Order of two Bloch levels at M in a tetragonal lattice with space group P4/ncc

A particle in the infinite continuum has H = −∇² + V, with

V = 0.6 C₁ − 0.8 C₂
C₁ = sin x sin 2z + sin y sin 2z
C₂ = sin 2x cos y sin z − cos x sin 2y sin z

The coordinates are the phases bᵢ·r of the cell's reciprocal basis, so ∇² = ∂x² + ∂y² + 0.75∂z², with energies in units of ħ²b₁²/2m. Reciprocal vectors G = (h, j, l) have integer entries, and |G|² = h² + j² + 0.75l².

At Bloch vector k = (1/2, 1/2, 0), sector A is even under (x, y, z) → (−y, −x, −z + π), and odd under (−x + π, y, z + π). Sector B is even under (−y + π, −x + π, z + π), and odd under (−x + π, y, z + π). Bound their lowest levels, E_A and E_B, and Δ = E_B − E_A.

Bounds are rounded outwards (lower ones down, upper ones up), and each term in a sum's upper bound is rounded up. Percentages, and bounds on Δ for this V, come from the printed numbers.

Term by term V ≥ −(0.6×2 + 0.8×2) = −2.8, and subdividing the cell proves V ≥ v = −1.24.

Sector A has symmetrized waves of kinetic energy 0.5, 1.25, 2.5, …, of which six are needed.

function | kinetic energy t | mean square
f₁ = cos(x/2 + y/2) − sin(x/2 − y/2) | 0.5 | 1
f₂ = [sin(3x/2 + y/2) − cos(3x/2 − y/2) − sin(x/2 + 3y/2) − cos(x/2 − 3y/2)] sin z | 3.25 | 1
f₃ = cos(3x/2 + 3y/2) sin z − sin(3x/2 − 3y/2) sin z | 5.25 | 1/2
f₄ = [sin(3x/2 + y/2) + cos(3x/2 − y/2) + sin(x/2 + 3y/2) − cos(x/2 − 3y/2)] sin 2z | 5.5 | 1
f₅ = [cos(5x/2 + y/2) + sin(5x/2 − y/2) + cos(x/2 + 5y/2) + sin(x/2 − 5y/2)] sin z | 7.25 | 1
f₆ = [sin(5x/2 + 3y/2) + cos(5x/2 − 3y/2) − sin(3x/2 + 5y/2) + cos(3x/2 − 5y/2)] sin z | 9.25 | 1

C₁f₁ = (1/2) f₄
C₂f₁ = (1/4) f₂ − (1/2) f₃ + (1/4) f₅ + (1/4) f₆
Vf₁ = −0.2 f₂ + 0.4 f₃ + 0.3 f₄ − 0.2 f₅ − 0.2 f₆

So f₁ has energy θ = 0.5, and squared couplings (after normalization) w₂ = 0.2² = 0.04, w₃ = 0.4²/2 = 0.08, w₄ = 0.3² = 0.09, w₅ = 0.2² = 0.04 and w₆ = 0.2² = 0.04. W = V − v is nonnegative with mean 1.24 in f₁, so Cauchy–Schwarz gives W ≥ |Wf₁⟩⟨Wf₁|/⟨f₁, Wf₁⟩ (Aronszajn). This rank-one term lifts the lowest level of −∇² + v from −0.74 to at least E, for any E between that and the next level, 0.01, at which Σ w/(t + v − E) ≤ 1.24²/(E + 0.74) − 1.24. At E = 0 the left side is 0.04/2.01 + 0.08/4.01 + 0.09/4.26 + 0.04/6.01 + 0.04/8.01 ≤ 0.020 + 0.020 + 0.022 + 0.007 + 0.005 = 0.074 and the right is at least 0.837, so E_A ≥ 0. V averages 0 in f₄, so f₁ + u f₄ has energy (0.5 + 0.6 u + 5.5 u²)/(1 + u²), and u = −0.06 gives E_A ≤ 0.49.

Sector B starts at t = 0.5, 2.5, 3.25, …, of which six are needed.

function | t | mean square
g₁ = sin(x/2 + y/2) − cos(x/2 − y/2) | 0.5 | 1
g₂ = [cos(3x/2 + y/2) − sin(3x/2 − y/2) − cos(x/2 + 3y/2) − sin(x/2 − 3y/2)] sin z | 3.25 | 1
g₃ = sin(x/2 + y/2) sin 2z − cos(x/2 − y/2) sin 2z | 3.5 | 1/2
g₄ = [cos(3x/2 + y/2) + sin(3x/2 − y/2) + cos(x/2 + 3y/2) − sin(x/2 − 3y/2)] sin 2z | 5.5 | 1
g₅ = [sin(5x/2 + y/2) + cos(5x/2 − y/2) − sin(x/2 + 5y/2) − cos(x/2 − 5y/2)] sin z | 7.25 | 1
g₆ = [cos(5x/2 + 3y/2) + sin(5x/2 − 3y/2) − cos(3x/2 + 5y/2) + sin(3x/2 − 5y/2)] sin z | 9.25 | 1

C₁g₁ = −g₃ − (1/2) g₄
C₂g₁ = (1/4) g₂ − (1/4) g₅ − (1/4) g₆
Vg₁ = −0.2 g₂ − 0.6 g₃ − 0.3 g₄ + 0.2 g₅ + 0.2 g₆

Here θ = 0.5, and w₂ = 0.2² = 0.04, w₃ = 0.6²/2 = 0.18, w₄ = 0.3² = 0.09, w₅ = 0.2² = 0.04 and w₆ = 0.2² = 0.04. Now W has mean 1.24, and E = 0.35 lies between −0.74 and 1.26. The sum is 0.04/1.66 + 0.18/1.91 + 0.09/3.91 + 0.04/5.66 + 0.04/7.66 ≤ 0.025 + 0.095 + 0.024 + 0.008 + 0.006 = 0.158, against 1.24²/1.09 − 1.24 ≥ 0.17, so E_B ≥ 0.35. V averages 0 in g₃, so g₁ + u g₃ has energy (0.5 − 0.6 u + 1.75 u²)/(1 + 0.5 u²), and u = 0.2 gives E_B ≤ 0.45.

So far −0.14 ≤ Δ ≤ 0.45, which leaves the order open. Now let P project on a sector's n functions of least kinetic energy, listed above or not. Ritz's upper bound ignores the rest. Schur's lower bound keeps the couplings to them, but lowers V to −1.24 among them. Aronszajn's lowers W = V + 1.24 ≥ 0 to WP(PWP)⁻¹PW, and also bounds the second level, which Temple's inequality needs.

sector | n | Ritz (upper) | Schur | Aronszajn | Temple | (upper − best lower)/splitting | time
A | 1 | 0.50 | 0.00 | 0.00 | no bound | 1206% | 4 ms
A | 3 | 0.500 | 0.416 | 0.421 | 0.020 | 190% | 4 ms
A | 7 | 0.486 | 0.426 | 0.430 | 0.099 | 135% | 4 ms
A | 16 | 0.4449 | 0.4393 | 0.4394 | 0.3831 | 13% | 5 ms
A | 36 | 0.44023 | 0.44012 | 0.44012 | 0.43780 | 0.27% | 9 ms
A | 81 | 0.4401302 | 0.4401286 | 0.4401286 | 0.4400746 | 0.0039% | 19 ms
A | 179 | 0.44012869 | 0.44012868 | 0.44012868 | 0.44012861 | 2.4×10⁻⁵% | 65 ms
B | 1 | 0.50 | 0.34 | 0.36 | −0.02 | 338% | 4 ms
B | 4 | 0.49 | 0.35 | 0.37 | 0.27 | 289% | 4 ms
B | 9 | 0.410 | 0.396 | 0.397 | 0.364 | 31% | 5 ms
B | 21 | 0.39917 | 0.39860 | 0.39861 | 0.39557 | 1.4% | 6 ms
B | 49 | 0.398673 | 0.398654 | 0.398655 | 0.398483 | 0.043% | 11 ms
B | 108 | 0.39865591 | 0.39865585 | 0.39865585 | 0.39865505 | 0.00014% | 29 ms

Hence −0.04147284 ≤ Δ ≤ −0.04147277, and B is lower. Among all the levels at this k (uncertified), E_A is shared by bands 3 and 4 and E_B is shared by bands 1 and 2.

First-order perturbation theory gives Δ = 0, missing the splitting. Second order gives 0.5 − 0.04/2.75 − 0.08/4.75 − 0.09/5 − 0.04/6.75 − 0.04/8.75 ≈ 0.440115 for A, which is provably too low, by about 0.033% of |Δ|. For B it gives 0.5 − 0.04/2.75 − 0.18/3 − 0.09/5 − 0.04/6.75 − 0.04/8.75 ≈ 0.396957, which is provably too low, by about 4.1% of |Δ|.

With λV in place of V, the two unrounded second-order sums predict Δ ≈ −0.04316 λ².

λ | predicted | certified Δ
−1 | −0.0432 | [−0.0415, −0.0414]
0.25 | −0.00270 | [−0.00270, −0.00269]
0.5 | −0.0108 | [−0.0107, −0.0106]
1 | −0.0432 | [−0.0415, −0.0414]
2 | −0.173 | [−0.149, −0.148]
4 | −0.691 | [−0.423, −0.422]